A rank-one comparison for the transverse-field Ising model on a triangle with three tails

Each site has a spin ½ with Pauli matrices X, Y, Z, and a string is a product of these. Enclose the lowest eigenvalue E₀ of
  (a) H = 2Z₁Z₂ + Z₁Z₃ + Z₁Z₄ + 2Z₂Z₃ + Z₂Z₅ − Z₃Z₆ − 3X₁ − 2X₂ − 3X₃ − 3X₄ − 2X₅ − 2X₆
  (b) H = Z₁Z₂ + Z₁Z₃ + 2Z₁Z₄ + Z₂Z₃ + 2Z₂Z₅ + 2Z₃Z₆ − 4X₁ − 4X₂ − 4X₃ − 4X₄ − 4X₅ − 4X₆
  (c) H = −2Z₁Z₂ − 2Z₁Z₃ − Z₁Z₄ − 2Z₂Z₃ − Z₂Z₅ − Z₃Z₆ − 5X₁ − 5X₂ − 5X₃ − 6X₄ − 5X₅ − 5X₆

Bounds, including intermediate ones, are rounded outwards (lower ones down, upper ones up). Percentages come from the rounded numbers as printed.

(a) Write H = T + V, with T the field. Flipping all spins changes neither. In the Z basis and in binary order from all up, with the first spin kept up, V = 6, 8, 4, 6, 4, 6, 2, 4, 2, 0, 0, −2, 0, −2, −2, −4, −4, −2, −2, 0, −6, −4, −4, −2, 0, −2, 2, 0, −2, −4, 0, −2. Adding the two minima gives E₀ ≥ −15 − 6 = −21.

By Perron–Frobenius the ground state is even under that flip, and an even excitation of T's ground state φ reverses at least two X's. In the even sector, T's lowest level is −15 and its next is Δ = 2(2 + 2) = 8 higher, so there T ≥ −7 − 8|φ⟩⟨φ|. With D = V + 9.27, this gives H + 16.27 ≥ D − Δ|φ⟩⟨φ|. As D is positive, the right side is nonnegative just when ⟨φ|D⁻¹|φ⟩ ≤ 1/Δ, and φ weights all configurations equally. Counting equal values of V together, 32⟨φ|D⁻¹|φ⟩ is
  1/3.27 + 5/5.27 + 9/7.27 + 7/9.27 + 3/11.27 + 3/13.27 + 3/15.27 + 1/17.27 ≤ 3.9944 ≤ 32/8,
which proves E₀ ≥ −16.27.

For an upper bound, start from the state with X₁ = X₂ = X₃ = X₄ = X₅ = X₆ = 1. With c = cos θ and s = sin θ, U = exp(iθG/2) has U†PU = cP + i·sPG if P anticommutes with G. Apply U in turn for
  G = Z₂Y₃, c₁ = 12/13, s₁ = −5/13
  G = Z₁Y₂, c₂ = 24/25, s₂ = −7/25
  G = Z₂Y₅, c₃ = 24/25, s₃ = −7/25
Only products of the fixed strings have nonzero means in the starting state, so ⟨Z₁Z₂⟩ = c₁s₂ = −84/325, ⟨Z₁Z₃⟩ = ⟨Z₁Z₄⟩ = ⟨Z₃Z₆⟩ = 0, ⟨Z₂Z₃⟩ = s₁c₂ = −24/65, ⟨Z₂Z₅⟩ = s₃ = −7/25, ⟨X₁⟩ = c₂ = 24/25, ⟨X₂⟩ = c₁c₂c₃ = 6912/8125, ⟨X₃⟩ = c₁ = 12/13, ⟨X₄⟩ = ⟨X₆⟩ = 1, ⟨X₅⟩ = c₃ = 24/25. This gives ⟨H⟩ = 2·(−84/325) + 2·(−24/65) − 7/25 − 3·(24/25) − 2·(6912/8125) − 3·(12/13) − 3 − 2·(24/25) − 2 ≤ −15.8060.

Hence −16.27 ≤ E₀ ≤ −15.8060, a gap of 58% of the trial energy's depth below the lowest level of the field alone (at −15). Numerically (uncertified) E₀ ≈ −16.0214, so the lower bound has 54% of the slack.

(b) Now V = 9, 5, 5, 1, 5, 1, 1, −3, 1, 5, −3, 1, −3, 1, −7, −3, 1, −3, 5, 1, −3, −7, 1, −3, −3, 1, 1, 5, −7, −3, −3, 1. Adding the two minima gives E₀ ≥ −24 − 7 = −31.

In the even sector, T's lowest level is −24 and its next is Δ = 2(4 + 4) = 16 higher, so there T ≥ −8 − 16|φ⟩⟨φ|. With D = V + 16.95, this gives H + 24.95 ≥ D − Δ|φ⟩⟨φ|. Then 32⟨φ|D⁻¹|φ⟩ is
  3/9.95 + 10/13.95 + 12/17.95 + 6/21.95 + 1/25.95 ≤ 1.9988 ≤ 32/16,
which proves E₀ ≥ −24.95.

For an upper bound, take these blocks side by side (unnormalized, with Z = 1 on ↑):
  3|↑↑⟩ + 4|↑↓⟩ + 4|↓↑⟩ + 3|↓↓⟩ on sites 1 and 4, with ⟨X₁⟩ = ⟨X₄⟩ = 24/25, ⟨Z₁⟩ = 0, ⟨Z₁Z₄⟩ = −7/25
  3|↑↑⟩ + 4|↑↓⟩ + 4|↓↑⟩ + 3|↓↓⟩ on sites 2 and 5, with ⟨X₂⟩ = ⟨X₅⟩ = 24/25, ⟨Z₂⟩ = 0, ⟨Z₂Z₅⟩ = −7/25
  3|↑↑⟩ + 4|↑↓⟩ + 4|↓↑⟩ + 3|↓↓⟩ on sites 3 and 6, with ⟨X₃⟩ = ⟨X₆⟩ = 24/25, ⟨Z₃⟩ = 0, ⟨Z₃Z₆⟩ = −7/25
A term's mean is the product of its parts' means in the blocks. This gives ⟨H⟩ = 2·(−7/25) + 2·(−7/25) + 2·(−7/25) − 4·(24/25) − 4·(24/25) − 4·(24/25) − 4·(24/25) − 4·(24/25) − 4·(24/25) = −24.72.

Hence −24.95 ≤ E₀ ≤ −24.72, a gap of 32% of the trial energy's depth below the lowest level of the field alone (at −24). Numerically E₀ ≈ −24.9125, so the upper bound has 84% of the slack.

(c) Now V = −9, −7, −7, −5, −7, −5, −5, −3, 1, −1, 3, 1, 3, 1, 5, 3, 1, 3, −1, 1, 3, 5, 1, 3, 3, 1, 1, −1, 5, 3, 3, 1. Adding the two minima gives E₀ ≥ −31 − 9 = −40.

In the even sector, T's lowest level is −31 and its next is Δ = 2(5 + 5) = 20 higher, so there T ≥ −11 − 20|φ⟩⟨φ|. With D = V + 20.89, this gives H + 31.89 ≥ D − Δ|φ⟩⟨φ|. Then 32⟨φ|D⁻¹|φ⟩ is
  1/11.89 + 3/13.89 + 3/15.89 + 1/17.89 + 3/19.89 + 9/21.89 + 9/23.89 + 3/25.89 ≤ 1.5994 ≤ 32/20,
which proves E₀ ≥ −31.89.

For an upper bound, take these blocks side by side:
  3|↑↑↑⟩ + 2|↑↑↓⟩ + 2|↑↓↑⟩ + 2|↑↓↓⟩ + 2|↓↑↑⟩ + 2|↓↑↓⟩ + 2|↓↓↑⟩ + 3|↓↓↓⟩ on sites 1, 2 and 3, with ⟨X₁⟩ = ⟨X₂⟩ = ⟨X₃⟩ = 20/21, ⟨Z₁⟩ = ⟨Z₂⟩ = ⟨Z₃⟩ = 0, ⟨Z₁Z₂⟩ = ⟨Z₁Z₃⟩ = ⟨Z₂Z₃⟩ = 5/21
  |↑⟩ + |↓⟩ on site 4, with ⟨X₄⟩ = 1, ⟨Z₄⟩ = 0
  |↑⟩ + |↓⟩ on site 5, with ⟨X₅⟩ = 1, ⟨Z₅⟩ = 0
  |↑⟩ + |↓⟩ on site 6, with ⟨X₆⟩ = 1, ⟨Z₆⟩ = 0
This gives ⟨H⟩ = −2·(5/21) − 2·(5/21) − 2·(5/21) − 5·(20/21) − 5·(20/21) − 5·(20/21) − 6 − 5 − 5 = −222/7 ≤ −31.7142.

Hence −31.89 ≤ E₀ ≤ −31.7142, a gap of 25% of the trial energy's depth below the lowest level of the field alone (at −31). Numerically E₀ ≈ −31.8710, so the upper bound has 89% of the slack.